The order of the low levels of He₂H³⁺ (isosceles triangle with apex angle 90°, R = 0.8 bohr)

Two electrons move in the continuum around fixed nuclei: He(1) and He(2) are each a distance R from H, at an angle of 90°, where R = 0.8. In atomic units Ĥ = h₁ + h₂ + 1/r₁₂, with h = −∇²/2 − 2/r_He(1) − 1/r_H − 2/r_He(2). Energies omit the nuclear repulsion, 2·2/0.8 + 4/1.131 ≈ 8.54. The point group is C2v, with He(1) at (0, 0.57, −0.11), H at (0, 0, 0.45) and He(2) at (0, −0.57, −0.11). Levels are numbered 1¹A₁, 2¹A₁, … in each sector. How much of their order can be proved?

Bounds are rounded outwards (lower ones down, upper ones up). Gaps come from the printed numbers.

The states of h below −0.59 are counted by the eigenvalues above 1 of its Birman–Schwinger kernel. Expanding that in 1950 Sturmians, with a bound on the rest, shows that eigenvalue number 31 is at most 0.954, so there are only 30: 13×a₁ + 7×b₂ + 7×b₁ + 3×a₂. Gaussian orbitals |i⟩ approximate those, and 5×a₁ + 2×b₂ + a₂ + 2×b₁ more allow for correlation. Bounds on their residuals prove h ≥ Σ eᵢ|i⟩⟨i| − 0.59(1 − P), where P projects on all 40. These are the main ones used below, with their radius about the centre of charge, their mean inverse distance from each kind of centre (which shows where they sit) and their e:

orbital | √⟨r²⟩ | ⟨1/r_He(1)⟩ | ⟨1/r_H⟩ | e
1a₁ | 0.753 | 1.62 | 1.56 | −5.587
1b₂ | 1.01 | 1.58 | 1.06 | −3.755
2a₁ | 1.28 | 0.92 | 1.22 | −2.698
1b₁ | 1.41 | 0.83 | 0.86 | −2.461
3a₁ | 2.0 | 0.66 | 0.68 | −2.009
4a₁ | 2.0 | 0.69 | 0.64 | −1.535
2b₂ | 2.5 | 0.60 | 0.53 | −1.499
3b₂ | 2.3 | 0.57 | 0.55 | −1.420
1a₂ | 2.2 | 0.56 | 0.54 | −1.400

Without repulsion a configuration has its bare energy, the sum of its e. A state with an electron outside P is only known to lie above −5.587 − 0.59 = −6.177, a ceiling on every bound from these orbitals. Bazley's projection restores part of the repulsion: by Cauchy–Schwarz, 1/r₁₂ is at least the operator that is (Q r₁₂ Q)⁻¹ on a set Q of configurations and 0 elsewhere, so that replacement lowers every level. Here Q holds all 1600 products, and the true Ĥ in the same space gives upper bounds (21 s). Each gap is relative to the level's distance below the one-electron ion at −5.586.

level | leading configuration (uncertified) | its bare energy | lower | upper | gap
1¹A₁ | (1a₁)² 98% | −5.587 − 5.587 = −11.174 | −9.981 | −9.918 | 1.5%
1³B₂ | 1a₁ 1b₂ 99% | −5.587 − 3.755 = −9.342 | −8.543 | −8.528 | 0.51%
1¹B₂ | 1a₁ 1b₂ 96% | −5.587 − 3.755 = −9.342 | −8.103 | −8.005 | 4.1%
1³A₁ | 1a₁ 2a₁ 98% | −5.587 − 2.698 = −8.285 | −7.543 | −7.529 | 0.72%
2¹A₁ | 1a₁ 2a₁ 94% | −5.587 − 2.698 = −8.285 | −7.383 | −7.342 | 2.3%
1³B₁ | 1a₁ 1b₁ 98% | −5.587 − 2.461 = −8.048 | −7.346 | −7.334 | 0.69%
1¹B₁ | 1a₁ 1b₁ 94% | −5.587 − 2.461 = −8.048 | −7.237 | −7.203 | 2.1%
2³A₁ | 1a₁ 3a₁ 97% | −5.587 − 2.009 = −7.596 | −7.054 | −7.046 | 0.55%
3¹A₁ | 1a₁ 3a₁ 93% | −5.587 − 2.009 = −7.596 | −6.987 | −6.960 | 2.0%
4¹A₁ | 1a₁ 4a₁ 59% | −5.587 − 1.535 = −7.122 | −6.658 | −6.630 | 2.7%
2³B₂ | 1a₁ 2b₂ 89% | −5.587 − 1.499 = −7.086 | −6.636 | −6.623 | 1.3%
2¹B₂ | 1a₁ 2b₂ 87% | −5.587 − 1.499 = −7.086 | −6.604 | −6.574 | 3.0%
3³A₁ | 1a₁ 4a₁ 91% | −5.587 − 1.535 = −7.122 | −6.584 | −6.563 | 2.1%
3³B₂ | 1a₁ 3b₂ 87% | −5.587 − 1.420 = −7.007 | −6.523 | −6.506 | 1.8%
3¹B₂ | 1a₁ 3b₂ 89% | −5.587 − 1.420 = −7.007 | −6.520 | −6.500 | 2.2%
1³A₂ | 1a₁ 1a₂ 92% | −5.587 − 1.400 = −6.987 | −6.508 | −6.490 | 2.0%
1¹A₂ | 1a₁ 1a₂ 91% | −5.587 − 1.400 = −6.987 | −6.505 | −6.486 | 2.1%

The same calculation puts every other level at −6.466 or above, so exactly 9·1 + 8·3 = 33 states lie lower, counting each level's spin and spatial degeneracy. The proved order is 1¹A₁ < 1³B₂ < 1¹B₂ < 1³A₁ < {2¹A₁, 1³B₁} < 1¹B₁ < 2³A₁ < 3¹A₁ < {4¹A₁, 2³B₂} < {2¹B₂, 3³A₁} < {3³B₂, 3¹B₂, 1³A₂, 1¹A₂}, with chains of overlapping enclosures in braces. Within braces, 3³B₂ lies below 1¹A₂. Repulsion puts 2³B₂ below 3³A₁, although 1a₁ 2b₂ starts 0.036 above 1a₁ 4a₁.

Separate Temple–Lehmann bounds with correlated Gaussians narrow 1¹A₁ to [−9.92358885, −9.92358371], 1³B₂ to [−8.52949274, −8.52948356], 1¹B₂ to [−8.0167193, −8.0166887], 2³B₂ to [−6.62889, −6.62801] and 3³B₂ to [−6.5140, −6.5117]. That sharpens the order to 1¹A₁ < 1³B₂ < 1¹B₂ < 1³A₁ < {2¹A₁, 1³B₁} < 1¹B₁ < 2³A₁ < 3¹A₁ < 4¹A₁ < 2³B₂ < {2¹B₂, 3³A₁} < {3¹B₂, 3³B₂, 1³A₂, 1¹A₂}. Within braces, 3³B₂ lies below 1³A₂ and 1¹A₂.

Where one configuration makes up at least half of both a triplet and a singlet of the same symmetry, the best of these enclosures test Hund's rule. The means are those of the pure configuration in each spin:

configuration | levels | ⟨r₁₂⟩ | ⟨1/r₁₂⟩ | singlet − triplet | lower level
1a₁ 1b₂ | 1³B₂, 1¹B₂ | 1.37, 0.927 | 0.833, 1.46 | [0.51276426, 0.51280404] | triplet
1a₁ 2a₁ | 1³A₁, 2¹A₁ | 1.49, 1.26 | 0.785, 1.05 | [0.146, 0.201] | triplet
1a₁ 1b₁ | 1³B₁, 1¹B₁ | 1.57, 1.39 | 0.746, 0.936 | [0.097, 0.143] | triplet
1a₁ 3a₁ | 2³A₁, 3¹A₁ | 2.01, 1.97 | 0.577, 0.698 | [0.059, 0.094] | triplet
1a₁ 2b₂ | 2³B₂, 2¹B₂ | 2.41, 2.40 | 0.498, 0.557 | [0.02401, 0.05489] | triplet
1a₁ 4a₁ | 3³A₁, 4¹A₁ | 1.98, 1.96 | 0.607, 0.665 | [−0.095, −0.046] | singlet
1a₁ 3b₂ | 3³B₂, 3¹B₂ | 2.25, 2.23 | 0.532, 0.568 | [−0.0083, 0.0140] | undecided
1a₁ 1a₂ | 1³A₂, 1¹A₂ | 2.20, 2.19 | 0.538, 0.563 | [−0.015, 0.022] | undecided